Ground-state bootstrap of two coupled Kerr oscillators with one- and two-photon driving

Bosonic modes a and b have, with no cut-off on the number of quanta,
  H = a†²a² + 2a†a + 0.5(a†² + a²) + 2b†²b² − 0.5(b† + b) − 0.25(a†b† + ab) + 0.25(a†b + b†a).
Bound its lowest eigenvalue E₀ on both sides.

Bounds, including derived ones, are rounded outwards (lower ones down, upper ones up). Widths and growth factors come from the printed numbers, and keep two significant digits.

Means are taken in a ground state, averaged over complex conjugation, so they are real. The equations of motion are
  [a, H] = 2a†a² + a† + 2a − 0.25b† + 0.25b
  [b, H] = 4b†b² − 0.25a† + 0.25a − 0.5
Stationarity, ⟨[O, H]⟩ = 0, gives
  O = a: 2⟨a†a²⟩ + 3⟨a⟩ = 0
  O = b: 4⟨b†b²⟩ − 0.5 = 0
  O = a²: 4⟨a†a³⟩ + 6⟨a²⟩ + 2⟨a†a⟩ + 0.5⟨ab⟩ − 0.5⟨b†a⟩ + 1 = 0
  O = a†b: −2⟨a†b†a²⟩ + 4⟨b†²ab⟩ − 0.25⟨a²⟩ + 0.25⟨a†a⟩ − ⟨ab⟩ − 2⟨b†a⟩ + 0.25⟨b²⟩ − 0.25⟨b†b⟩ − 0.5⟨a⟩ = 0
  O = ab: 2⟨a†a²b⟩ + 4⟨b†ab²⟩ + 0.25⟨a²⟩ − 0.25⟨a†a⟩ + 2⟨ab⟩ + ⟨b†a⟩ + 0.25⟨b²⟩ − 0.25⟨b†b⟩ − 0.5⟨a⟩ − 0.25 = 0
No operator lowers the ground energy, so ⟨O†[H, O]⟩ ≥ 0:
  O = a: −2⟨a†²a²⟩ − ⟨a²⟩ − 2⟨a†a⟩ + 0.25⟨ab⟩ − 0.25⟨b†a⟩ ≥ 0
  O = a†: 2⟨a†²a²⟩ + ⟨a²⟩ + 6⟨a†a⟩ − 0.25⟨ab⟩ + 0.25⟨b†a⟩ + 2 ≥ 0
  O = b: −4⟨b†²b²⟩ + 0.25⟨ab⟩ − 0.25⟨b†a⟩ + 0.5⟨b⟩ ≥ 0
  O = b†: 4⟨b†²b²⟩ − 0.25⟨ab⟩ + 0.25⟨b†a⟩ + 8⟨b†b⟩ − 0.5⟨b⟩ ≥ 0
  O = a†a: −2⟨a²⟩ + 0.25⟨ab⟩ − 0.25⟨b†a⟩ ≥ 0
  O = a†b: 2⟨a†²b†a²b⟩ − 4⟨a†b†²ab²⟩ + 0.25⟨a†a²b⟩ − 0.25⟨a†b†a²⟩ + ⟨b†a²b⟩ + 6⟨a†b†ab⟩ − 0.25⟨b†ab²⟩ + 0.25⟨b†²ab⟩ − 4⟨b†²b²⟩ + 0.5⟨a†ab⟩ + 0.5⟨ab⟩ − 0.25⟨b†a⟩ + 2⟨b†b⟩ + 0.5⟨b⟩ ≥ 0

For a short certificate, H equals −0.71 + v†Gv, where the positive pivots of G's Gaussian elimination show that it is a sum of squares:
  v = (b², a², b†b, b, a, b†, a†, 1), G = [1.5145, 0, 0, −0.3845, 0, 0, 0, 0.078; 0, 1, 0, 0, 0, 0, 0, 0.1987; 0, 0, 0.4855, 0.44816, 0.0831, −0.06366, −0.0831, −0.5235; −0.3845, 0, 0.44816, 0.53311, 0.271, −0.078, −0.04502, −0.5045; 0, 0, 0.0831, 0.271, 1.93348, −0.20498, 0.3013, −0.0897; 0, 0, −0.06366, −0.078, −0.20498, 0.02839, −0.021, 0.06816; 0, 0, −0.0831, −0.04502, 0.3013, −0.021, 0.06652, 0.0897; 0.078, 0.1987, −0.5235, −0.5045, −0.0897, 0.06816, 0.0897, 0.61509], pivots ≈ 1.5, 1.0, 0.49, 0.022, 0.19, 3.4×10⁻⁴, 3.8×10⁻⁴, 0.0060
So E₀ ≥ −0.71.

By themselves, squares O†O with O above degree 2 add nothing, since their leading terms can't cancel. They count in the rows that impose both ⟨O†O⟩ ≥ 0 and ⟨O†[H, O]⟩ ≥ 0. The table has the least and greatest ⟨H⟩ that the constraints allow, for all O up to a degree, from exactly checked semidefinite duals. The width between them is relative to 0.311, the best upper bound's gain over the best coherent state, whose energy is about −0.375.

constraints | free moments | lower | upper | width | seconds
squares only | 37 | −0.6873 | none | — | 0.05
both, degree 2 | 51 | −0.6873 | −0.497 | 0.61 | 0.1
both, degree 3 | 120 | −0.68582105 | −0.6858123 | 2.8×10⁻⁵ | 2
both, degree 4 | 228 | −0.685820864 | −0.685820863 | 3.2×10⁻⁹ | 27

A trial state with 30 oscillator states a mode gives E₀ ≤ −0.685820863. With constraints left out at degree 3, each bound's distance from the opposite end of the best interval, [−0.685820864, −0.685820863], grows by the factor in brackets:

restriction | lower | upper
O above degree 2 only annihilates | −0.68667 (×4500) | −0.6795 (×740)
O above degree 2 has at most one creation operator | −0.685838 (×92) | −0.6846 (×140)
no O above degree 2 mixes modes | −0.685867 (×250) | −0.68531 (×60)
⟨O†[H, O]⟩ ≥ 0 only to degree 2, stationarity kept | −0.68582155 (×3.7) | −0.68515 (×78)
⟨O†O⟩ only to degree 2 | −0.68673 (×4900) | −0.6847 (×130)

With ⟨H⟩ at most the trial state's energy, the constraints bound other means, beside uncertified values.

mean of | certified at degree 3 | an optimum with squares only
a†a | [0.04567, 0.04569] | 0.047
b†b | [0.58973, 0.58974] | 0.59
a†²a² | [0.03545, 0.03546] | 0.037
a† + a | [0.0001442, 0.0001457] | −0.00034
a†² + a² | [−0.37274, −0.37273] | −0.38
a†b + b†a | [−0.13161, −0.13160] | −0.13
a†b† + ab | [0.21711, 0.21712] | 0.22
a†b†ab | [0.02991, 0.02992] | 0.031

The best coherent state, rounded to a = 0 and b = 0.5, gives E₀ ≤ −0.375. On the Fock states |0, 0⟩, |0, 1⟩, |0, 2⟩, |2, 0⟩, |2, 1⟩,
  H = [0, −0.5, 0, 0.5√2, 0; −0.5, 0, −0.5√2, 0, 0.5√2; 0, −0.5√2, 4, 0, 0; 0.5√2, 0, 0, 6, −0.5; 0, 0.5√2, 0, −0.5, 6],
and the vector (0.9, 1, 0.15, −0.1, −0.11) gives E₀ ≤ −0.638. The ratio ⟨a†²a²⟩/⟨a†a⟩² is in [16.981, 17.002], so the quanta are bunched. The variance of a + a† is in [0.7185, 0.7187], below the vacuum's 1. The covariance of a†a and b†b is positive, in [0.002964, 0.002988].